Anisotropic chiral Rabi model: sixth level of a sector

A doublet (σz = ±1, σ₊ = σ₋† = |↑⟩⟨↓|) couples to untruncated oscillators a and b. In units of a's quantum,
H = a†a + 1.25b†b + 2.5σz + (aσ₊ + a†σ₋) + 1.5(b†σ₊ + bσ₋).
Enclose the sixth-lowest eigenvalue E among the states that H connects to |0,0,↓⟩ (no quanta in a, none in b).

Bounds are rounded outwards (lower ones down, upper ones up). Gaps come from the printed numbers.

aσ₊ annihilates |0,0,↓⟩, and b†σ₊ and a†σ₋ alternately generate |0,0,↓⟩, |0,1,↑⟩, |1,1,↓⟩, |1,2,↑⟩, |2,2,↓⟩, …. In this chain d(n) = ⟨n|H|n⟩ and β(n) = ⟨n−1|H|n⟩², counting sites from 0.
|j,j,↓⟩: d(2j) = j + 1.25j − 2.5 = 2.25j − 2.5, β(2j) = j.
|j,j+1,↑⟩: d(2j+1) = j + 1.25(j+1) + 2.5 = 2.25j + 3.75, β(2j+1) = 2.25(j+1).
Thus d = −2.5, 3.75, −0.25, 6, 2, 8.25, 4.25, 10.5, … and β = 0, 2.25, 1, 4.5, 2, 6.75, 3, 9, ….

For any weight q > 0, a link can lower the energy by at most qψ(n)² + (β/q)ψ(n−1)², by a completed square. So H ≥ diag R, with R(n) = d(n) − q(n) − β(n+1)/q(n+1) and q(0) = 0. For the tail, q(2j) = 0.32j and q(2j+1) = j+1 give
R(2j) = 2.25j − 2.5 − 0.32j − 2.25 = 1.93j − 4.75,
R(2j+1) = 2.25j + 3.75 − (j+1) − 3.125 = 1.25j − 0.375.
Beyond site 14, R(n) ≥ R(15) = 8.375 ≥ x = 4.521, so there the pivots of H − x, eliminated inwards by p(n) = d(n) − x − β(n+1)/p(n+1), are at least q(n). From q(15) = 8, rounding down:
p(14): 8.729 − 18/8 → 6.479
p(13): 12.729 − 7/6.479 → 11.648
p(12): 6.479 − 15.75/11.648 → 5.126
p(11): 10.479 − 6/5.126 → 9.308
p(10): 4.229 − 13.5/9.308 → 2.778
p(9): 8.229 − 5/2.778 → 6.429
p(8): 1.979 − 11.25/6.429 → 0.229
p(7): 5.979 − 4/0.229 → −11.489
p(6): −0.271 + 9/11.489 → 0.512
p(5): 3.729 − 3/0.512 → −2.131
p(4): −2.521 + 6.75/2.131 → 0.646
p(3): 1.479 − 2/0.646 → −1.617
p(2): −4.771 + 4.5/1.617 → −1.989
p(1): −0.771 + 1/1.989 → −0.269
p(0): −7.021 + 2.25/0.269 → 1.343
With five negative pivots, Sylvester's law of inertia allows at most five levels below x, so E ≥ 4.521.

Cutting the chain after site 14 can only raise each level (Ritz). At x = 4.523, rounding up:
p(14): 8.727 → 8.727
p(13): 12.727 − 7/8.727 → 11.925
p(12): 6.477 − 15.75/11.925 → 5.157
p(11): 10.477 − 6/5.157 → 9.314
p(10): 4.227 − 13.5/9.314 → 2.778
p(9): 8.227 − 5/2.778 → 6.428
p(8): 1.977 − 11.25/6.428 → 0.227
p(7): 5.977 − 4/0.227 → −11.644
p(6): −0.273 + 9/11.644 → 0.5
p(5): 3.727 − 3/0.5 → −2.273
p(4): −2.523 + 6.75/2.273 → 0.447
p(3): 1.477 − 2/0.447 → −2.997
p(2): −4.773 + 4.5/2.997 → −3.271
p(1): −0.773 + 1/3.271 → −0.467
p(0): −7.023 + 2.25/0.467 → −2.205
Six are negative, so E < 4.523.

Likewise, with more digits and enough sites to converge, for levels 1 to 7:
level | uncoupled | lower | upper
1 | −2.5 | −2.8667 | −2.8666
2 | −0.25 | −1.1216 | −1.1215
3 | 2 | 0.7135 | 0.7136
4 | 3.75 | 2.5992 | 2.5993
5 | 4.25 | 4.2384 | 4.2385
6 | 6 | 4.5214 | 4.5215
7 | 6.5 | 6.4638 | 6.4639
Levels 5 and 6 stay at least 0.282 apart.

Levels 5 to 7 have the mean spacing D ≈ 1.11. Each row is a separate certificate, whose pivots keep more digits than the worked ones.
last site kept | lower (pivots) | upper (chain cut there) | gap/D | time
5 | 1.04 (tail) | 9.28 | 7.4 | 3 ms
7 | 2.97 (tail) | 6.90 | 3.5 | 4 ms
9 | 4.26 | 4.80 | 0.49 | 4 ms
12 | 4.5173 | 4.5252 | 0.0071 | 5 ms
15 | 4.521459 | 4.521477 | 1.6e-5 | 5 ms
18 | 4.5214724930 | 4.5214724971 | 3.7e-9 | 5 ms
(tail): set by the least R further out.

The uncertified eigenvector's largest weights are 58% on |4,4,↓⟩, 16% on |4,5,↑⟩ and 11% on |3,3,↓⟩, with ⟨a†a⟩ ≈ 3.95, ⟨b†b⟩ ≈ 4.15 and ⟨σz⟩ ≈ −0.607.